Order of two Bloch levels at X in a face-centred cubic lattice with space group Fd3̄

A particle in the infinite continuum has H = −∇² + V, with

V = 2.5 C₁ + C₂
C₁ = cos(2x + 2y) − cos(2x − 2y) + cyclic
C₂ = cos(5x + 3y + z) + cos(5x + 3y − z) − cos(5x − 3y + z) + cos(5x − 3y − z) + cyclic

Lengths are in units of a/2π and energies of (2πħ/a)²/2m, for a cube of side a. Reciprocal vectors G = (h, j, l) have integer entries that are all even or all odd, and |G|² = h² + j² + l².

At Bloch vector k = (1, 0, 0), sector A is odd under (x, y, z) → (−x, −y, −z) and (−x, y + π/2, z + π/2). Sector B is even under (−x, −y, −z), and odd under (−x, y + π/2, z + π/2). Bound their lowest levels, E_A and E_B, and Δ = E_B − E_A. “+ cyclic” adds the two images, under x → y → z → x, of all the terms before it in its sum.

Bounds and percentage ranges are rounded outwards (lower limits down, upper ones up), and each term in a sum's upper bound is rounded up. Percentages, and bounds on Δ for this V, come from the printed numbers.

Term by term V ≥ −(2.5×6 + 1×12) = −27, and subdividing the cell proves V ≥ v = −23.5.

Sector A has symmetrized waves of kinetic energy 1, 2, 5, …, of which 18 are needed.

function | kinetic energy t | mean square
f₁ = sin x | 1 | 1/2
f₂ = cos x sin 2y | 5 | 1/4
f₃ = cos x sin 2z | 5 | 1/4
f₄ = sin x cos(2y + 2z) | 9 | 1/4
f₅ = sin x cos(2y − 2z) | 9 | 1/4
f₆ = cos 3x sin 2y | 13 | 1/4
f₇ = cos 3x sin 2z | 13 | 1/4
f₈ = sin 4x cos(3y + z) | 26 | 1/4
f₉ = cos 4x sin(3y − z) | 26 | 1/4
f₁₀ = cos 2x sin(y + 5z) | 30 | 1/4
f₁₁ = sin 2x cos(y − 5z) | 30 | 1/4
f₁₂ = sin(5y − 3z) | 34 | 1/2
f₁₃ = sin 2x cos(5y + 3z) | 38 | 1/4
f₁₄ = cos 2x sin(5y − 3z) | 38 | 1/4
f₁₅ = cos 4x sin(y + 5z) | 42 | 1/4
f₁₆ = sin 4x cos(y − 5z) | 42 | 1/4
f₁₇ = sin 6x cos(3y + z) | 46 | 1/4
f₁₈ = cos 6x sin(3y − z) | 46 | 1/4

C₁f₁ = −f₂ − f₃ + f₄ − f₅ + f₆ + f₇
C₂f₁ = −f₈ − f₉ − f₁₀ − f₁₁ + f₁₂ + f₁₃ − f₁₄ + f₁₅ + f₁₆ + f₁₇ + f₁₈
Vf₁ = −2.5 f₂ − 2.5 f₃ + 2.5 f₄ − 2.5 f₅ + 2.5 f₆ + 2.5 f₇ − f₈ − f₉ − f₁₀ − f₁₁ + f₁₂ + f₁₃ − f₁₄ + f₁₅ + f₁₆ + f₁₇ + f₁₈

So f₁ has energy θ = 1, and squared couplings (after normalization) w₂ = 2.5²/2 = 3.125, w₃ = 2.5²/2 = 3.125, w₄ = 2.5²/2 = 3.125, w₅ = 2.5²/2 = 3.125, w₆ = 2.5²/2 = 3.125, w₇ = 2.5²/2 = 3.125, w₈ = 1²/2 = 0.5, w₉ = 1²/2 = 0.5, w₁₀ = 1²/2 = 0.5, w₁₁ = 1²/2 = 0.5, w₁₂ = 1² = 1, w₁₃ = 1²/2 = 0.5, w₁₄ = 1²/2 = 0.5, w₁₅ = 1²/2 = 0.5, w₁₆ = 1²/2 = 0.5, w₁₇ = 1²/2 = 0.5 and w₁₈ = 1²/2 = 0.5. W = V − v is nonnegative with mean 23.5 in f₁, so Cauchy–Schwarz gives W ≥ |Wf₁⟩⟨Wf₁|/⟨f₁, Wf₁⟩ (Aronszajn). This rank-one term lifts the lowest level of −∇² + v from −22.5 to at least E, for any E between that and the next level, −21.5, at which Σ w/(t + v − E) ≤ 23.5²/(E + 22.5) − 23.5. At E = −21.51 the left side is 6.25/3.01 + 6.25/7.01 + 6.25/11.01 + 1/24.01 + 1/28.01 + 1/32.01 + 1/36.01 + 1/40.01 + 1/44.01 ≤ 2.077 + 0.892 + 0.568 + 0.042 + 0.036 + 0.032 + 0.028 + 0.025 + 0.023 = 3.723 and the right is at least 534.328, so E_A ≥ −21.51. V averages 0 in f₂, so f₁ + u f₂ has energy (1 − 2.5 u + 2.5 u²)/(1 + 0.5 u²), and u = 0.54 gives E_A ≤ 0.34.

Sector B starts at t = 2, 5, 5, …, of which 18 are needed.

function | t | mean square
g₁ = cos(y + z) | 2 | 1/2
g₂ = cos(3y − z) | 10 | 1/2
g₃ = cos(y − 3z) | 10 | 1/2
g₄ = sin 2x sin(3y + z) | 14 | 1/4
g₅ = sin 2x sin(y + 3z) | 14 | 1/4
g₆ = cos(3y + 3z) | 18 | 1/2
g₇ = cos x cos(4y + 2z) | 21 | 1/4
g₈ = sin 3x sin 4z | 25 | 1/4
g₉ = cos 5x cos 2y | 29 | 1/4
g₁₀ = cos 3x cos(2y − 4z) | 29 | 1/4
g₁₁ = sin 5x sin(2y − 2z) | 33 | 1/4
g₁₂ = sin x sin(4y − 4z) | 33 | 1/4
g₁₃ = sin 5x sin 4y | 41 | 1/4
g₁₄ = sin x sin(6y − 2z) | 41 | 1/4
g₁₅ = cos 5x cos(4y + 2z) | 45 | 1/4
g₁₆ = cos 3x cos 6z | 45 | 1/4
g₁₇ = sin 3x sin(2y + 6z) | 49 | 1/4
g₁₈ = cos x cos(6y + 4z) | 53 | 1/4

C₁g₁ = (1/2) g₁ − (1/2) g₂ − (1/2) g₃ − g₄ − g₅ + (1/2) g₆
C₂g₁ = g₇ − g₈ + g₉ + g₁₀ − g₁₁ + g₁₂ − g₁₃ + g₁₄ + g₁₅ + g₁₆ − g₁₇ + g₁₈
Vg₁ = 1.25 g₁ − 1.25 g₂ − 1.25 g₃ − 2.5 g₄ − 2.5 g₅ + 1.25 g₆ + g₇ − g₈ + g₉ + g₁₀ − g₁₁ + g₁₂ − g₁₃ + g₁₄ + g₁₅ + g₁₆ − g₁₇ + g₁₈

Here θ = 2 + 1.25 = 3.25, and w₂ = 1.25² = 1.5625, w₃ = 1.25² = 1.5625, w₄ = 2.5²/2 = 3.125, w₅ = 2.5²/2 = 3.125, w₆ = 1.25² = 1.5625, w₇ = 1²/2 = 0.5, w₈ = 1²/2 = 0.5, w₉ = 1²/2 = 0.5, w₁₀ = 1²/2 = 0.5, w₁₁ = 1²/2 = 0.5, w₁₂ = 1²/2 = 0.5, w₁₃ = 1²/2 = 0.5, w₁₄ = 1²/2 = 0.5, w₁₅ = 1²/2 = 0.5, w₁₆ = 1²/2 = 0.5, w₁₇ = 1²/2 = 0.5 and w₁₈ = 1²/2 = 0.5. Now W has mean 24.75, and E = −18.51 lies between −21.5 and −18.5. The sum is 3.125/5.01 + 6.25/9.01 + 1.5625/13.01 + 0.5/16.01 + 0.5/20.01 + 1/24.01 + 1/28.01 + 1/36.01 + 1/40.01 + 0.5/44.01 + 0.5/48.01 ≤ 0.624 + 0.694 + 0.121 + 0.032 + 0.025 + 0.042 + 0.036 + 0.028 + 0.025 + 0.012 + 0.011 = 1.650, against 24.75²/2.99 − 24.75 ≥ 180.12, so E_B ≥ −18.51. V averages 0 in g₄, so g₁ + u g₄ has energy (3.25 − 2.5 u + 7 u²)/(1 + 0.5 u²), and u = 0.23 gives E_B ≤ 2.97.

So far −18.85 ≤ Δ ≤ 24.48, which leaves the order open. Now let P project on a sector's n functions of least kinetic energy, listed above or not. Ritz's upper bound ignores the rest. Schur's lower bound keeps the couplings to them, but lowers V to −23.5 among them. Aronszajn's lowers W = V + 23.5 ≥ 0 to WP(PWP)⁻¹PW, and also bounds the second level, which Temple's inequality needs.

sector | n | Ritz (upper) | Schur | Aronszajn | Temple | (upper − best lower)/splitting | time
A | 1 | 1.00 | −21.51 | −21.51 | no bound | 379% | 4 ms
A | 4 | −0.86 | −18.23 | −17.63 | no bound | 282% | 6 ms
A | 9 | −2.18 | −14.38 | −13.73 | no bound | 194% | 9 ms
A | 21 | −3.19 | −8.01 | −7.04 | no bound | 65% | 18 ms
A | 49 | −4.01 | −4.71 | −4.60 | −16.80 | 9.9% | 41 ms
A | 113 | −4.338 | −4.404 | −4.399 | −6.456 | 1.0% | 0.2 s
B | 1 | 3.25 | −18.51 | −18.51 | no bound | 366% | 5 ms
B | 3 | 3.25 | −17.51 | −17.51 | no bound | 349% | 5 ms
B | 7 | 3.25 | −13.84 | −13.57 | no bound | 283% | 9 ms
B | 19 | 2.11 | −6.42 | −5.85 | no bound | 134% | 15 ms
B | 42 | 1.71 | 1.24 | 1.28 | −3.95 | 7.2% | 35 ms
B | 95 | 1.587 | 1.558 | 1.559 | 0.810 | 0.47% | 0.1 s
B | 129 | 1.578 | 1.565 | 1.566 | 1.149 | 0.20% | 0.2 s

Hence 5.904 ≤ Δ ≤ 5.977, and A is lower. The table's percentages take the splitting as 5.9405. Among all the levels at this k (uncertified), E_A is shared by bands 1 and 2 and E_B is shared by bands 5 and 6.

First-order perturbation theory gives Δ = 2.25. Second order gives 1 − 6.25/4 − 6.25/8 − 6.25/12 − 1/25 − 1/29 − 1/33 − 1/37 − 1/41 − 1/45 ≈ −2.043 for A, which is provably too high, by about 39% of |Δ|. For B it gives 3.25 − 3.125/8 − 6.25/12 − 1.5625/16 − 0.5/19 − 0.5/23 − 1/27 − 1/31 − 1/39 − 1/43 − 0.5/47 − 0.5/51 ≈ 2.054, which is provably too high, by 7.9% to 8.3% of |Δ|.

With λV in place of V, the two unrounded second-order sums predict Δ ≈ 1 + 1.25 λ + 1.847 λ².

λ | predicted | certified Δ
−1 | 1.60 | [0.538, 0.544]
0.25 | 1.43 | [1.46, 1.47]
0.5 | 2.09 | [2.40, 2.41]
1 | 4.10 | [5.90, 5.98]
2 | 10.9 | [13.2, 14.0]
4 | 35.6 | [8, 33]